The order of levels in a well with an algebraic tail in two dimensions

(a) A particle in two dimensions has H = −∇² + V with V = −20/(1 + r²) + 1/(1 + r²)² (ħ²/2m = 1). Let E(n, ℓ) be the level with n radial nodes and angular momentum ℓ ≥ 0. Place E(1, 0) among the nodeless levels E(0, ℓ).
(b) As in (a), with V = −20/(1 + r²) + 2/(1 + r²)².

Bounds are rounded outwards (lower ones down, upper ones up). Percentages come from the rounded numbers as printed.

(a) Sector ℓ = 0. Here ∇²ψ = ψ″ + ψ′/r, with weight r. Put y = 1/(1 + r²) ∈ (0, 1], so that y′ = −2ry², r² = 1/y − 1 and V = y² − 20y. Let ξ = P exp(−∫W dr) have one node. States that vanish at ξ's node form a subspace of codimension one, on which Barta's argument works on each side, so E(1, 0) ≥ inf U with U = Hξ/ξ = V + div W − W² + (2WP′ − ∇²P)/P and div W = W′ + W/r. W is chosen to cancel the pole, and primes mean d/dr. Take P = y − 3/4 and W = 2ry. Then
  2WP′ − ∇²P = 16y³ − 12y² = 16y²(y − 3/4)
  V + div W − W² = 9y² − 24y
  U = 25y² − 24y
  U + 29/5 = 29/5 − 24y + 25y² = 25(y − 12/25)² + 1/25 ≥ 0
so E(1, 0) ≥ −29/5 = −5.8.

Take φ = y^(3/2) and the orthogonal χ = (y − 2/3)φ. Matrix elements are taken as (g, Hh) = ∫(g′h′ + Vgh). Averaging over the normalized φ², ⟨yⁿ⁺¹⟩/⟨yⁿ⟩ = (n + 2)/(n + 3), so ⟨y⟩ = 2/3, ⟨y²⟩ = 1/2, ⟨y³⟩ = 2/5 and ⟨y⁴⟩ = 1/3. Then
  (φ, Hφ) = ⟨−11y − 8y²⟩ = −22/3 − 4 = −34/3
  (φ, Hχ) = ⟨22y/3 + y²/3 − 14y³⟩ = 44/9 + 1/6 − 28/5 = −49/90
  (χ, Hχ) = ⟨−44y/9 + 28y²/9 + 71y³/3 − 24y⁴⟩ = −88/27 + 14/9 + 142/15 − 8 = −32/135
  ‖χ‖² = ⟨4/9 − 4y/3 + y²⟩ = 4/9 − 8/9 + 1/2 = 1/18
The Ritz values solve (E + 34/3)(E + 64/15) = 2401/450, so E(0, 0) ≤ −39/5 − √((53/15)² + 2401/450) = −39/5 − 9√22/10 < −12.02 and E(1, 0) ≤ −39/5 + √((53/15)² + 2401/450) = 9√22/10 − 39/5 < −3.57.

Sector ℓ = 1, where ψ = rf(r) times a harmonic and the weight is r³. The state f = y^a has ⟨yⁿ⁺¹⟩/⟨yⁿ⟩ = (2a + n − 2)/(2a + n), and kinetic energy 8a(a − 1)/(2a + 1). So ⟨H⟩ = 8a(a − 1)/(2a + 1) − 20(a − 1)/a + (a − 1)(2a − 1)/(a(2a + 1)), which has a minimum near a = 2.29, and a = 2 gives E(0, 1) ≤ 16/5 − 10 + 3/10 = −13/2 = −6.5.

Sector ℓ = 2, where ψ = r²f(r) times a harmonic and the weight is r⁵. Here H ≥ inf U with U = V + div W − W² and div W = W′ + 5W/r. For W = r(20y/3 − 26y²/3 + 16y³/3),
  div W = 80y/3 − 4y² − 104y³/3 + 32y⁴ and W² = 400y/9 − 160y² + 2356y³/9 − 716y⁴/3 + 1088y⁵/9 − 256y⁶/9
  U = −340y/9 + 157y² − 2668y³/9 + 812y⁴/3 − 1088y⁵/9 + 256y⁶/9
  U + 10/3 = (y − 1/4)²[(y − 3/4)²[(256/9)(y − 9/8)² + 320/9] + 32(y − 29/48)² + 187/648] + (25/81)(y − 19/40)² ≥ 0
so E(0, 2) ≥ −10/3 > −3.34.

So E(0, 1) < E(1, 0) < E(0, 2), with −5.80 ≤ E(1, 0) ≤ −3.57, a width of 28% of its numerical height above E(0, 0). Numerically (uncertified), E(1, 0) ≈ −4.051, E(0, 0) ≈ −12.137, E(0, 1) ≈ −6.867 and E(0, 2) ≈ −3.151.

(b) Sector ℓ = 0. Here ∇²ψ = ψ″ + ψ′/r, with weight r. Put y = 1/(1 + r²) ∈ (0, 1], so that y′ = −2ry², r² = 1/y − 1 and V = 2y² − 20y. Take P = y − 7/10 and W = r(11y/3 − 10y²/3). Then
  2WP′ − ∇²P = −56y²/3 + 36y³ − 40y⁴/3 = (80y²/3 − 40y³/3)(y − 7/10)
  V + div W − W² = −301y/9 + 485y²/9 − 440y³/9 + 100y⁴/9
  U = −301y/9 + 725y²/9 − 560y³/9 + 100y⁴/9
  U + 4337/972 = (y − 3/10)²[(1 − y)(400/9 − 100y/9) + 6800/19377] + (3072/2153)(y − 949/1728)² ≥ 0
so E(1, 0) ≥ −4337/972 > −4.47.

Take φ = y^(3/2) and the orthogonal χ = (y − 2/3)φ. Averaging over the normalized φ², ⟨yⁿ⁺¹⟩/⟨yⁿ⟩ = (n + 2)/(n + 3), so ⟨y⟩ = 2/3, ⟨y²⟩ = 1/2, ⟨y³⟩ = 2/5 and ⟨y⁴⟩ = 1/3. Then
  (φ, Hφ) = ⟨−11y − 7y²⟩ = −22/3 − 7/2 = −65/6
  (φ, Hχ) = ⟨22y/3 − y²/3 − 13y³⟩ = 44/9 − 1/6 − 26/5 = −43/90
  (χ, Hχ) = ⟨−44y/9 + 32y²/9 + 67y³/3 − 23y⁴⟩ = −88/27 + 16/9 + 134/15 − 23/3 = −29/135
  ‖χ‖² = ⟨4/9 − 4y/3 + y²⟩ = 4/9 − 8/9 + 1/2 = 1/18
The Ritz values solve (E + 65/6)(E + 58/15) = 1849/450, so E(0, 0) ≤ −147/20 − √((209/60)² + 1849/450) < −11.38 and E(1, 0) ≤ −147/20 + √((209/60)² + 1849/450) < −3.31.

Sector ℓ = 1, where ψ = rf(r) times a harmonic and the weight is r³. The state f = y^a has ⟨yⁿ⁺¹⟩/⟨yⁿ⟩ = (2a + n − 2)/(2a + n), and kinetic energy 8a(a − 1)/(2a + 1). So ⟨H⟩ = 8a(a − 1)/(2a + 1) − 20(a − 1)/a + 2(a − 1)(2a − 1)/(a(2a + 1)), which has a minimum near a = 2.24, and a = 2 gives E(0, 1) ≤ 16/5 − 10 + 3/5 = −31/5 = −6.2.

Sector ℓ = 2, where ψ = r²f(r) times a harmonic and the weight is r⁵. Here H ≥ inf U with U = V + div W − W² and div W = W′ + 5W/r. For W = r(6y − 7y² + 4y³),
  div W = 24y − 2y² − 28y³ + 24y⁴ and W² = 36y − 120y² + 181y³ − 153y⁴ + 72y⁵ − 16y⁶
  U = −32y + 120y² − 209y³ + 177y⁴ − 72y⁵ + 16y⁶
  U + 517/162 = (y − 2/3)²[(y − 1/3)²[16(y − 5/4)² + 152/9] + 32(y − 53/192)² + 1765/58752] + (104/153)(y − 7/36)² ≥ 0
so E(0, 2) ≥ −517/162 > −3.20.

So E(0, 1) < E(1, 0) < E(0, 2), with −4.47 ≤ E(1, 0) ≤ −3.31, a width of 15% of its numerical height above E(0, 0). Numerically (uncertified), E(1, 0) ≈ −3.848, E(0, 0) ≈ −11.514, E(0, 1) ≈ −6.524 and E(0, 2) ≈ −2.997.